Two-sided bounds for a Dirac particle in the exponential well

In the continuum in three dimensions (ħ = c = 1, unit mass), the radial Dirac equations are G′ + κG/r = (1 + E − V)F and F′ − κF/r = (1 − E + V)G, with V = −1.6e^(−0.4r). Bound the lowest level above −1 for κ = −1 (1s1/2), κ = −2 (2p3/2) and κ = 1 (2p1/2). Errors are relative to the binding energy 1 − E.

Bounds are rounded outwards (lower ones down, upper ones up). Errors come from the printed numbers.

Eliminating F shows that Q = ∫[(G′ + κG/r)²/(1 + E − V) + (1 − E + V)G²] dr vanishes on an eigenfunction. Its denominator is positive for E > −1, as V ≤ 0. Completing the square with any guess y(r) for −F/G gives Q ≥ ∫(1 + y²)(L − E)G² dr, where L = V + (1 − y² + y′ − 2κy/r)/(1 + y²). So E ≥ inf L. Since Q falls as E rises, any G with Q < 0 at a trial energy under 1 puts a level below it (Talman's minimax). Averages are taken in G². From a simple start, and with coefficients from convex optimization, each step adds the term that does best and can be rounded and proved in interval arithmetic, with near ties going to the shorter formula. A few of the others, picked by rank, are compared with it, using unrounded and uncertified optima. The tables give L at a few radii, the lower bound's error, and the time to round and prove it. Errors are measured from the middle of a validated node count's interval.

Take κ = −1 (1s1/2).
1. With y = 0.3, L = V + (0.91 + 0.6/r)/1.09 ≥ 0.303, tightest at r ≈ 1.2.
2. Adding e^(−0.5r) removes 97% of the error. That gain would be 99% as large with r e^(−0.2r) and 43% with r e^(−0.5r). With y = 0.616 − 0.6038e^(−0.5r), y′ + 2y/r = 1.232/r + 0.3019(r − 4)e^(−0.5r)/r and L ≥ 0.4495, tightest at r ≈ 0.48, 1.9 and ∞.
A node count gives 0.4533612 < E < 0.4533613.
step | L(0.3) | L(0.93) | L(1.7) | L(2.8) | L(5) | error | time
1 | 1.251 | 0.324 | 0.348 | 0.509 | 0.728 | 28% | 20 ms
2 | 0.4561 | 0.4526 | 0.4499 | 0.4547 | 0.4879 | 0.71% | 0.1 s
G = r e^(−0.79r) has ⟨V⟩ = −3944312/4851495 ≈ −0.81301 and ⟨0.79²/(1.466 − V)⟩ ≈ 0.27869, whose sum is below −0.534, so E ≤ 0.466 (2.3%). G = r e^(−1.01√(r² + 1.44)) has ⟨V⟩ ≈ −0.83285892 and ⟨(1.01r/√(1.44 + r²))²/(1.453441 − V)⟩ ≈ 0.28629900, whose sum is below −0.546559, so E ≤ 0.453441 (0.015%). The Schrödinger equation gives about 0.4701, rest mass included, which these bounds exclude even without the node count.

Take κ = −2 (2p3/2).
1. With y = 0.4, L = V + (0.84 + 1.6/r)/1.16 ≥ 0.686, tightest at r ≈ 2.3.
2. Adding r e^(−0.2r) removes 92% of the error. That gain would be 99% as large with r/(25 + r²). With y = 0.018 + 0.22r e^(−0.2r), y′ + 4y/r = 0.072/r + 0.044(25 − r)e^(−0.2r) and L ≥ 0.7505, tightest at r ≈ 3.0.
3. Adding r/(5 + r) removes 82% of the error. That gain would be 93% as large with 1/(10 + r). With y = 0.035 + 0.14r e^(−0.2r) + 0.324r/(5 + r), y′ + 4y/r = 0.14/r + 0.028(25 − r)e^(−0.2r) + 0.324(25 + 4r)/(5 + r)² and L ≥ 0.75483, tightest at r ≈ 1.7 and 3.8.
A node count gives 0.7558083 < E < 0.7558084.
step | L(0.9) | L(1.8) | L(2.8) | L(4.2) | L(7) | error | time
1 | 1.140 | 0.712 | 0.695 | 0.754 | 0.824 | 29% | 10 ms
2 | 0.7529 | 0.7540 | 0.7507 | 0.7569 | 0.8070 | 2.2% | 80 ms
3 | 0.76545 | 0.75494 | 0.75518 | 0.75492 | 0.76287 | 0.40% | 0.2 s
G = r² e^(−0.82r) has ⟨V⟩ ≈ −0.537265 and ⟨0.82²/(1.759 − V)⟩ ≈ 0.296224, whose sum is below −0.241, so E ≤ 0.759 (1.3%). G = r² e^(−0.963√(r² + 2.25)) has ⟨V⟩ ≈ −0.54893928 and ⟨(0.963r/√(2.25 + r²))²/(1.755875 − V)⟩ ≈ 0.30481317, whose sum is below −0.244125, so E ≤ 0.755875 (0.027%).

Take κ = 1 (2p1/2).
1. With y = −0.93/r + 0.2, y′ − 2y/r = 2.79/r² − 0.4/r and L ≥ 0.614, tightest at r ≈ 2.0.
2. Adding e^(−0.5r) removes 95% of the error. That gain would be 96% as large with r/(25 + r²). With y = −0.84/r + 0.39 − 0.631e^(−0.5r), y′ − 2y/r = 2.52/r² − 0.78/r + 0.3155(4 + r)e^(−0.5r)/r and L ≥ 0.7001, tightest at r ≈ 2.9.
3. Adding r/(100 + r²) removes 94% of the error. That gain would be 95% as large with r e^(−0.1r). With y = −0.9078/r + 0.268 − 0.3865e^(−0.5r) + 3.406r/(100 + r²), y′ − 2y/r = 2.7234/r² − 0.536/r + 0.19325(4 + r)e^(−0.5r)/r − 3.406(100 + 3r²)/(100 + r²)² and L ≥ 0.70458, tightest at r ≈ 1.1, 2.8 and 8.1.
A node count gives 0.7048903 < E < 0.7048904.
step | L(0.5) | L(1.4) | L(2.4) | L(3.8) | L(6) | error | time
1 | 0.981 | 0.667 | 0.626 | 0.734 | 0.862 | 31% | 80 ms
2 | 0.7406 | 0.7024 | 0.7012 | 0.7047 | 0.7314 | 1.6% | 0.1 s
3 | 0.70783 | 0.70476 | 0.70465 | 0.70503 | 0.70534 | 0.11% | 0.3 s
G = r² e^(−0.89r) has ⟨V⟩ ≈ −0.580681 and ⟨(3/r − 0.89)²/(1.708 − V)⟩ ≈ 0.288576, whose sum is below −0.292, so E ≤ 0.708 (1.1%). G = r² e^(−1.01√(r² + 1.44)) has ⟨V⟩ ≈ −0.59037855 and ⟨(3/r − 1.01r/√(1.44 + r²))²/(1.704928 − V)⟩ ≈ 0.29530649, whose sum is below −0.295072, so E ≤ 0.704928 (0.013%).

Without the node counts, the best bounds above put E(−2) − E(−1) between 0.3013 and 0.3064, and E(1) − E(−2) between −0.0513 and −0.0499, which fixes the sign of this spin–orbit splitting.